Antiferromagnetic spin-1 bosons on the two-sublattice honeycomb lattice at filling 1/2

Each site of the infinite two-sublattice honeycomb lattice (every bond joins an A to a B) holds any number of spin-1 bosons, with Cartesian components a, b, c, total number n and total spin S. An A site (1/2 of all) has 3 neighbours, and a B site has 3 neighbours.
H = −Σ_⟨ij⟩ K_ij + Σ u_i, with K_ij = a_i†a_j + b_i†b_j + c_i†c_j + h.c. and u = 6n(n − 1) + 1.2(S² − 2n), to which B sites add 3n.
Bound e, the lowest energy per site at mean density ⟨n⟩ = 1/2.

Bounds and percentage ranges are rounded outwards (lower ends down, upper ends up). Gaps and other percentages come from the printed numbers.

Anderson's bound writes H as a sum of overlapping cluster Hamiltonians h, each at least its lowest level. Single bonds need no chemical potential here. Each h conserves N = Σ n, so small N can be diagonalized (levels at or near the minimum are rounded down, to certified floors). For the tail of large N, h is bounded by a sum of one-site floors, since ±K_ij ≤ n_i + n_j, and S² ≥ 0 gives u ≥ −8.4n + 6n² before the shift on B.
A bond, from A to B, has h = −K₁₂ + (1/3)u₁ + (1/3)u₂. For N = 0…2 the lowest levels are 0, −0.6181, −0.203. For whole n the floor is 2n² − 3.8n ≥ 3n − 5.6 on A and 2n² − 2.8n ≥ 3n − 3.8 on B, so h ≥ 3N − 9.4, which is at least −0.4 from N = 3 on. So e ≥ 3/2 × (−0.6181) ≥ −0.928.

Trial states bound e from above. The best Gutzwiller product of one-site states that was found has probabilities P(0), P(1), … ≈ 0.320, 0.654, 0.026, <0.001, … with a condensate amplitude of 0.64 on A, and 0.714, 0.279, 0.007, <0.001, … with a condensate amplitude of 0.51 on B. From its unrounded amplitudes, on-site energy 0.6103 and hopping −0.9735 give e ≤ −0.363. Products of clusters of 2 sites, holding 1/3 of the bonds, give −0.391.

In the table, a cluster's bonds first have equal weights within a class, each with its share of its ends. Then each u, n and bond gets its own weight. The chemical potential is optimized for every entry. Sectors up to the listed N are certified one by one, on symmetric states, which hold the lowest level by Perron–Frobenius. A star is all the bonds at one site. Gaps from the reweighted bounds to −0.391 are relative to T = 0.976, the size of the hopping energy in the cluster product.
clusters | sites | N ≤ | states in the largest sector | e ≥ (equal) | e ≥ (reweighted) | gap | seconds
bonds | 2 | 11 | 4368 | −0.928 | −0.928 | 55% | 0.2
pairs of adjacent bonds | 3, 3 | 5 | 678 | −0.750 | −0.693 | 31% | 0.3
stars | 4, 4 | 8 | 14472 | −0.628 | −0.600 | 21% | 3

Once averaged over the lattice's symmetries, a state has the same ⟨n⟩, ⟨u⟩ and ⟨K⟩ throughout each class, and reweighting exploits that. The optimum of the equally weighted stars has these uncertified averages:
part | averages | its best share of the class's u or K
α: 1 A site of degree 3 | ⟨n⟩ = 0.76, ⟨u⟩ = 0.37 | <0.01
β: 3 B sites of degree 1 | ⟨n⟩ = 0.38, ⟨u⟩ = 1.24 | <0.01
3 bonds α–β | ⟨K⟩ = 0.96 | <0.01
γ: 1 B site of degree 3 | ⟨n⟩ = 0.28, ⟨u⟩ = 0.89 | 1.00
δ: 3 A sites of degree 1 | ⟨n⟩ = 0.57, ⟨u⟩ = 0.10 | 1.00
3 bonds γ–δ | ⟨K⟩ = 0.74 | 1.00
After reweighting, and leaving out any cluster whose bonds get almost no weight, ⟨u⟩ = 0.16 on A sites, ⟨u⟩ = 0.98 on B sites and ⟨K⟩ = 0.78 on bonds. Leaving the weights of n, of u or of the bonds unoptimized gives −0.608, −0.619 or −0.621. With all weights free, also making equivalent sites agree on every P(n) up to n = 4 adds nothing visible. Thus −0.600 ≤ e ≤ −0.391, and the Gutzwiller bound is too high by 2.8% to 25% of T.

With the hopping scaled by s, using reweighted pairs of adjacent bonds:
s | e ≥ | Gutzwiller e ≤
1/4 | −0.048 | 0.001
1/2 | −0.190 | −0.008
3/4 | −0.413 | −0.144
5/4 | −1.005 | −0.623
3/2 | −1.336 | −0.908
2 | −2.029 | −1.526
As e is concave in s, the true hopping energy at s = 1 is at least (−2.029 + 0.391)/1 = −1.638 and at most (−0.391 + 0.048)/0.75 < −0.457.